24 spin-polarized fermions on Haldane's sphere at 2l = 36 with dipolar repulsion

N = 24 spin-polarized fermions share the 37 orbitals of one Landau level on a sphere, a finite shell with l = 18. That is the value 2l = (3/2) N of the conjugate Laughlin ν = 2/3 state. With n_m the number of pairs of angular momentum 2l − m (m odd), and Haldane's pseudopotentials V_m as coefficients,
H = 2.369 n₁ + 0.309 n₃ + 0.1412 n₅ + 0.087 n₇ + 0.0617 n₉ + 0.0475 n₁₁ + 0.0387 n₁₃ + 0.0327 n₁₅ + 0.0285 n₁₇ + 0.0254 n₁₉ + 0.0231 n₂₁ + 0.0213 n₂₃ + 0.02 n₂₅ + 0.019 n₂₇ + 0.0182 n₂₉ + 0.0177 n₃₁ + 0.0173 n₃₃ + 0.0171 n₃₅.
These are the rounded values for 10/r³ in the n = 0 Landau level, with r the chord in magnetic lengths ℓ and radius √18. There is no neutralizing background. Bound the ground-state energy E.

Bounds are rounded outwards (lower ones down, upper ones up), and the certificate's constant down. Gaps come from the printed numbers.

The 18 numbers n_m ≥ 0 sum to 276. Spread evenly over the pair states they give 89.81, the mean energy of all 3.6×10⁹ states. The occupations 1001111111000001111111111000001111110 of the L_z orbitals give E ≤ 78.89. An unrestricted determinant (0.5 s) gives E ≤ 76.38. Gaps to the best upper bound are given as shares of the 13.43 gained below that mean.

Minimizing ⟨H⟩ over mean n_m, under conditions that every state obeys, bounds E from below. The rank-k density multipole has the square G_k = 24 + 2 Σ R_k(m) n_m ≥ 0, where the 6j symbol in R_k(m) = 37(−1)^m{18 18 36−m; 18 18 k} makes it a polynomial in x = (36 − m)(37 − m)/684 − 1: R₁ = x, R₂ = (684 x² + x − 228)/455. The 13 holes form h_m = n_m − (11/37) w_m ≥ 0 pairs in a channel of w_m states, so n₁ ≥ 781/37, n₃ ≥ 737/37, n₅ ≥ 693/37 and so on.
With G₁ alone, the minimum 13.26 has n₉ = 588/53 and n₁₁ ≈ 264.91, where R₁ ≈ 0.105, −0.050 and G₁ = 0. Dually, with rounded multipliers, every V_m ≥ 0.0520 + 0.0916 R₁, and Σ R_k n_m ≥ −12, so E ≥ 276·0.0520 − 12·0.0916 ≥ 13.25.
With G₁ and G₂ alone, the minimum 19.30 has n₅ ≈ 1.94, n₇ ≈ 205.19 and n₃₅ ≈ 68.87, where R₂ ≈ −0.195, −0.389, 0.991 and G₁ = G₂ = 0. Dually, again with rounded multipliers, every V_m ≥ 0.0826 + 0.1795 R₁ + 0.1143 R₂, so E ≥ 276·0.0826 − 12·0.2938 ≥ 19.27.
With G₁, …, G₃ alone, the minimum 28.19 has n₃ ≈ 29.83, n₅ ≈ 111.32, n₁₉ ≈ 65.45 and n₂₁ ≈ 69.41, where R₃ ≈ −0.302, −0.450, 0.409, 0.293 and G₁ = G₂ = G₃ = 0.
With G₁, …, G₄ alone, the minimum 33.28 has n₃ ≈ 76.47, n₅ ≈ 33.96, n₁₅ ≈ 114.56, n₁₇ ≈ 21.33 and n₃₅ ≈ 29.69, where R₄ ≈ −0.435, −0.218, 0.035, −0.191, 0.971 and G₁ = G₂ = G₃ = G₄ = 0.
Each row gives the bound, and the multipole that its minimum violates most, both from unrounded n_m.
conditions | E ≥ | gap | worst multipole | time
G_k, k ≤ 1 | 13.26 | 470% | G₂ = −250 | 1 ms
G_k, k ≤ 2 | 19.30 | 425% | G₃ = −262 | 2 ms
G_k, k ≤ 3 | 28.19 | 359% | G₄ = −158 | 2 ms
G_k, k ≤ 4 | 33.28 | 321% | G₅ = −151 | 3 ms
G_k, k ≤ 5 | 47.03 | 219% | G₆ = −93 | 4 ms
G_k, k ≤ 6 | 55.27 | 157% | G₁₅ = −67 | 5 ms
G_k, k ≤ 8 | 56.55 | 148% | G₁₀ = −50 | 6 ms
G_k, k ≤ 10 | 56.63 | 147% | G₁₁ = −68 | 8 ms
G_k, k ≤ 12 | 57.27 | 142% | G₁₃ = −60 | 10 ms
G_k, k ≤ 16 | 59.93 | 122% | G₁₇ = −38 | 20 ms
G_k, k ≤ 20 | 61.55 | 110% | G₃₄ = −2.8 | 60 ms
G_k, k ≤ 28 | 61.58 | 110% | G₃₄ = −2.8 | 0.1 s
G_k, k ≤ 36 | 61.60 | 110% | all ≥ 0 | 90 ms
all G_k, holes | 71.22 | 38% | all ≥ 0 | 0.2 s

A rounded certificate for the full linear program subtracts
0.1601 G₁ + 0.1467 G₂ + 0.092 G₃ + 0.038 G₄ + 0.0076 G₅ + 0.0048 G₁₆ + 0.009 G₁₇ + 0.0107 G₁₈ + 0.0074 G₁₉ + 0.0009 G₂₉ + 1.7316 h₁ + 0.0016 h₉ + 0.0049 h₁₁ + 0.001 h₂₁ + 0.0028 h₂₅ + 0.0019 h₃₁
from H, leaving the constant 25.23303 and pair energies ≥ 0.16650. So E ≥ 276·0.16650 + 25.23303 ≥ 71.18. The best trial state's excess of 5.20 over that sits, by unrounded values, in h₁ (74%), G₃ (7%), G₂ (6%) and G₄ (4%), with the other 9% in smaller terms. The unrounded certificate, which isn't printed, proves the stronger 71.22.

For cubic O, O†O + OO† has no three-body part, so it constrains the n_m too. Its positivity for O = a†a†a† (T1: 49 blocks up to 6×6, 0.1 s) leaves the bound as it is. Adding O = a†a†a (T2: 53 blocks up to 18×18, 0.5 s) gives 71.76 (gap 34%). In all, 71.76 ≤ E ≤ 76.38, with the lower bound from the run with T2, whose own certificate isn't printed.

The mean n_m for m ≤ 19 at each optimum, and the structure factor from all the unrounded n_m (uncertified):
m | x | spread evenly | linear program | + T1, T2 | best trial
1 | 0.84 | 29.42 | 21.11 | 21.11 | 23.34
3 | 0.64 | 27.77 | 25.34 | 31.25 | 29.39
5 | 0.45 | 26.11 | 44.53 | 30.75 | 29.81
7 | 0.27 | 24.45 | 20.48 | 24.41 | 24.60
9 | 0.11 | 22.79 | 16.35 | 20.80 | 20.87
11 | −0.05 | 21.14 | 15.16 | 19.75 | 19.89
13 | −0.19 | 19.48 | 16.76 | 19.86 | 19.97
15 | −0.32 | 17.82 | 28.62 | 18.91 | 19.37
17 | −0.44 | 16.16 | 19.36 | 17.73 | 17.64
19 | −0.55 | 14.50 | 17.34 | 15.18 | 15.23
G_k/24 for k = 1, …, 12, linear program: 0, 0, 0, 0, 0, 2.08, 0.85, 0.09, 0, 0.62, 0.35, 0.91.
+ T1, T2: 0.00, 0.01, 0.04, 0.12, 0.39, 1.01, 0.80, 0.62, 0.55, 0.51, 0.48, 0.43.
Best trial: 0.03, 0.08, 0.16, 0.23, 0.34, 0.91, 0.67, 0.49, 0.47, 0.48, 0.46, 0.44.

Adding ⟨H⟩ ≤ 76.39 (just above the upper bound) and extremizing each quantity proves that every ground state has 21.10 ≤ ⟨n₁⟩ ≤ 23.69, 24.13 ≤ ⟨n₃⟩ ≤ 38.44, 2.72 ≤ ⟨G₆⟩ ≤ 38.91 and G₁ ≤ 12.9. As L(L + 1) = 342 G₁, its angular momentum is L ≤ 65, out of a possible 156.